Seven strictly correlated electrons in a dome-shaped dot with a dome-shaped core

In the continuous plane, seven electrons have a density ρ that is the sum of a part ∝ (1 − r²/4)³ for r < 2, holding 0.5, and a part ∝ (1 − r²/100)^(3/2) for r < 10, holding 6.5. Pairs at distance d repel with w = 1/d. V is the least mean repulsion of any plan, a joint distribution of the 7 positions with density ρ.

Bounds on V are rounded outwards (lower ones down, upper ones up), and percentages come from the printed numbers unless stated otherwise.

A first bound uses only ∫r²ρ = 0.5·0.8 + 6.5·(200/7) = 6514/35. As Σ_{i<j} d² = 7Σ|r_i|² − |Σr_i|², the mean d² of the 21 pairs is at most (1/3)·(6514/35) ≈ 62.0, and since w is falling and convex in d², V is at least 21 times w at that d²: V ≥ 2.66.

Upper bounds. The mean number N(r) within r is 1, 2, … at r = 1.78, 3.16, 4.20, 5.16, 6.13, 7.26. Cut ρ into 1400 thin annuli of equal weight, deal them into 200 equally likely configurations, optimize each one's angles and rotate it at random. Placing electrons at N(r) = t, 1 + t, 2 + t, … for 0 < t < 1 gives V ≤ 3.3090, the zigzag t, 2 − t, 2 + t, 4 − t, 4 + t, … gives 3.2818, and annealing the deal gives 3.2787 (3 s).

Lower bounds. Suppose w ≥ g = u(r) + u(r′) + Σ_{l≤L} K_l(r, r′) cos lθ at all radii and mutual angles θ, where each kernel K_l is positive semidefinite. Summed over all pairs and self-pairs, its term is a sum of squared multipole moments, which average at least those of ρ (zero for l > 0). So V ≥ 6∫ρu + ½∬ρρK₀ − ½Σ∫ρK_l(r, r). A semidefinite program finds g in 18 radial splines, and interval arithmetic checks it everywhere, lowering it slightly where needed. Gaps to the best plan are relative to its repulsion:
L | unknowns | V ≥ | gap | time | g at r = r′ = 4.7
0 | 171 | 2.5885 | 21% | 4 s | 0.106
1 | 342 | 3.1205 | 4.8% | 5 s | 0.148 + 0.055 cos θ
2 | 513 | 3.2483 | 0.93% | 6 s | 0.171 + 0.087 cos θ + 0.022 cos 2θ
3 | 684 | 3.2731 | 0.17% | 7 s | 0.183 + 0.104 cos θ + 0.034 cos 2θ + 0.008 cos 3θ
4 | 855 | 3.2738 | 0.15% | 9 s | 0.185 + 0.108 cos θ + 0.037 cos 2θ + 0.010 cos 3θ + 0.001 cos 4θ
6 | 1197 | 3.2742 | 0.14% | 11 s | 0.185 + 0.107 cos θ + 0.036 cos 2θ + 0.009 cos 3θ + 0.001 cos 4θ
Terms of g under 0.0005 in size are left out.

So 3.2742 ≤ V ≤ 3.2787. What follows is uncertified. In the best plan, multipole fluctuations account for 6% of the unrounded gap (l = 0), 23% (l = 1), 5% (l = 2), 6% (l = 3), 5% (l = 4) and 3% (l = 5). The rest is any other l, w − g on the plan's pairs, and discretization.

The bound's derivative approximates the Kantorovich potential v = δV/δρ; a trap −v would balance the repulsion. The last three columns are averages over the best plan, for an electron at r and for the count within r:
r | N(r) | ρ | v − v(8.7) | r² × outward force | distance to nearest neighbour | count's variance
0.58 | 0.20 | 0.17 | 0.838 | 0.02 | 3.5 | 0.16
1.1 | 0.58 | 0.10 | 0.803 | 0.09 | 3.4 | 0.24
2.2 | 1.26 | 0.048 | 0.692 | 0.56 | 3.4 | 0.19
3 | 1.87 | 0.045 | 0.592 | 1.19 | 3.5 | 0.29
3.7 | 2.50 | 0.041 | 0.501 | 1.80 | 4.0 | 0.25
4.4 | 3.20 | 0.037 | 0.412 | 2.42 | 4.2 | 0.22
5 | 3.83 | 0.034 | 0.340 | 2.98 | 4.4 | 0.14
5.6 | 4.46 | 0.029 | 0.272 | 3.43 | 5.0 | 0.48
6.2 | 5.07 | 0.025 | 0.210 | 3.82 | 5.4 | 0.65
7 | 5.79 | 0.019 | 0.134 | 4.30 | 5.7 | 0.18
7.8 | 6.38 | 0.013 | 0.0664 | 4.80 | 6.2 | 0.23
8.7 | 6.81 | 0.0062 | 0 | 5.21 | 6.4 | 0.15

How closely the rounded series for g follow w at r = r′ = 4.7 (rounded and not yet lowered, they can slightly exceed it):
θ | w | L = 1 | L = 2 | L = 4 | L = 6
15° | 0.815 | 0.201 | 0.274 | 0.329 | 0.326
30° | 0.411 | 0.196 | 0.257 | 0.297 | 0.295
45° | 0.278 | 0.187 | 0.233 | 0.253 | 0.253
60° | 0.213 | 0.176 | 0.204 | 0.210 | 0.211
75° | 0.175 | 0.162 | 0.174 | 0.174 | 0.176
90° | 0.150 | 0.148 | 0.149 | 0.149 | 0.150
105° | 0.134 | 0.134 | 0.129 | 0.133 | 0.133
120° | 0.123 | 0.121 | 0.117 | 0.122 | 0.122
150° | 0.110 | 0.100 | 0.107 | 0.109 | 0.110
180° | 0.106 | 0.093 | 0.106 | 0.105 | 0.106

Each program's dual is a relaxed pair distribution. In any plan 7 + 2⟨Σ_{i<j} cos lθ⟩ is a mean square, but these distributions need to keep it nonnegative only for l ≤ L:
l | L = 1 | L = 2 | L = 4 | L = 6 | plan
1 | 0.5 | 0.2 | 0.1 | 0.1 | 0.1
2 | −29 | 2.3 | 2.0 | 2.0 | 2.2
3 | 24 | −16 | 1.2 | 1.2 | 0.5
4 | 30 | 28 | 1.4 | 1.7 | 3
5 | −13 | 4 | 21 | 19 | 16
6 | −4 | 18 | −0.4 | 7 | 8

Some of the plan's configurations, as radii and angles from the outermost, with their repulsion before rounding:
8.0 at 0°, 7.2 at 101°, 5.4 at 235°, 4.3 at 163°, 3.8 at 305°, 3.0 at 48°, 0.40 at 207°: repulsion 3.28
8.4 at 0°, 5.9 at 116°, 5.8 at 256°, 5.0 at 187°, 3.3 at 52°, 2.9 at 318°, 0.73 at 173°: repulsion 3.30
8.5 at 0°, 6.2 at 137°, 5.2 at 208°, 4.7 at 277°, 4.1 at 70°, 2.4 at 347°, 1.0 at 168°: repulsion 3.29
8.1 at 0°, 6.2 at 139°, 6.0 at 213°, 4.5 at 280°, 4.1 at 73°, 2.1 at 353°, 1.3 at 177°: repulsion 3.28
7.5 at 0°, 6.6 at 130°, 6.6 at 206°, 4.7 at 274°, 3.6 at 69°, 1.9 at 340°, 1.6 at 176°: repulsion 3.26